Two electrons in a prolate quantum dot

Two electrons in a trap with frequencies 1.8, 1.8 and 1 have the relative Hamiltonian H = p² + ¼[3.24(x² + y²) + z²] + λ/r on ℝ³, in oscillator units, with λ = 14. E₁ ≤ E₂ ≤ … are its singlet levels that are odd in z, with angular momentum 3 about that axis.

Bounds, including ρ, are rounded outwards (lower ones down, upper ones up). Gaps come from the printed numbers.

At λ = 0, the levels (i + ½) + 1.8(j + 1), with i odd and j = 3, 5, …, begin with 8.7 at (1, 3), 10.7 at (3, 3), 12.3 at (1, 5), 12.7 at (5, 3), 14.3 at (3, 5), 14.7 at (7, 3), 15.9 at (1, 7), 16.3 at (5, 5), 16.7 at (9, 3) and 17.9 at (3, 7). The tangent 14/r ≥ 21/3.34 − 7r²/3.34³ takes 0.7515 off each squared trap frequency, leaving modes 0.4985 and 1.5775. So E₁ ≥ 13.345 from 6.2874 + 1.5 × 0.4985 + 4 × 1.5775 and E₂ ≥ 14.342 from 6.2874 + 3.5 × 0.4985 + 4 × 1.5775.

Trial functions are rᵏ Y(l, m = 3) exp(−0.325r²), with θ the angle from the z axis and |l| ≤ k ≤ D. H sends rᵏ to [l(l + 1) − k(k + 1)]rᵏ⁻² + λrᵏ⁻¹ + (1.3k + 1.95)rᵏ + (0.3875 − 0.56 cos²θ)rᵏ⁺², and between l = 4, 6 and 8, cos²θ has diagonal 3/11, 13/33, 25/57 and couplings √(48/1573) and √(88/1989).

Levels rise with λ, and if Eₙ₊₁ ≥ ρ, a state with mean η < ρ and variance σ² proves Eₙ ≥ η − σ²/(ρ − η). So start from E₁₀ ≥ 17.9, and raise λ while the Ritz value of E₉ (D = 28) stays under that.
λ | Ritz values just below η | η − σ²/(ρ − η) | from here on
4.5 | 15.67, 15.93, 17.40, 17.55 | 17.8511 − (2.1×10⁻⁶)/(17.9 − 17.8511) | E₉ ≥ 17.851
5.25 | 14.26, 15.89, 16.13, 17.63 | 17.7673 − (7.5×10⁻⁸)/(17.851 − 17.7673) | E₈ ≥ 17.767
5.5 | 14.22, 14.34, 15.96, 16.20 | 17.7040 − (1.3×10⁻⁸)/(17.767 − 17.7040) | E₇ ≥ 17.703
10.75 | 14.11, 15.75, 16.03, 17.43 | 17.6548 − (1.3×10⁻⁷)/(17.703 − 17.6548) | E₆ ≥ 17.654
11.5 | 12.87, 14.34, 15.96, 16.27 | 17.6261 − (6.8×10⁻⁸)/(17.654 − 17.6261) | E₅ ≥ 17.626
14 | 13.68, 15.09, 16.64 | 17.0452 − (1.5×10⁻⁹)/(17.626 − 17.0452) | E₄ ≥ 17.045

At λ = 14, take ρ = 17.045. On the lowest three Ritz vectors, each negative eigenvalue μ of H − ρ against (H − ρ)² gives one of Lehmann's lower bounds ρ + 1/μ, from E₃ down. E₁'s gap is relative to its Coulomb shift 4.98.
D | functions | E₃ | E₂ | E₁ | σ² for E₁ | gap | time
6 | 4 | [14.51, 17.74] | [13.44, 16.09] | ≤ 13.825 | 0.42 | – | 7 ms
8 | 9 | [14.90, 17.17] | [13.65, 15.36] | ≤ 13.705 | 0.12 | – | 8 ms
12 | 25 | [15.54, 16.73] | [14.98, 15.10] | [13.6766, 13.6781] | 0.0031 | 0.030% | 20 ms
16 | 49 | [16.596, 16.646] | [15.08525, 15.08581] | [13.6777537, 13.6777608] | 2.3×10⁻⁵ | 0.00014% | 30 ms
24 | 121 | [16.6430973, 16.6431008] | [15.085718683, 15.085718697] | [13.677759204, 13.677759205] | 2.6×10⁻¹⁰ | 2.0×10⁻⁸% | 80 ms
For E₁ alone, ρ = 14.342 would have served too. E₁'s trial state has weights 0.6873, 0.2619, 0.0453, 0.0051, 0.0004 in l = 4, 6, 8, 10, 12, and under 0.0001 in each other l.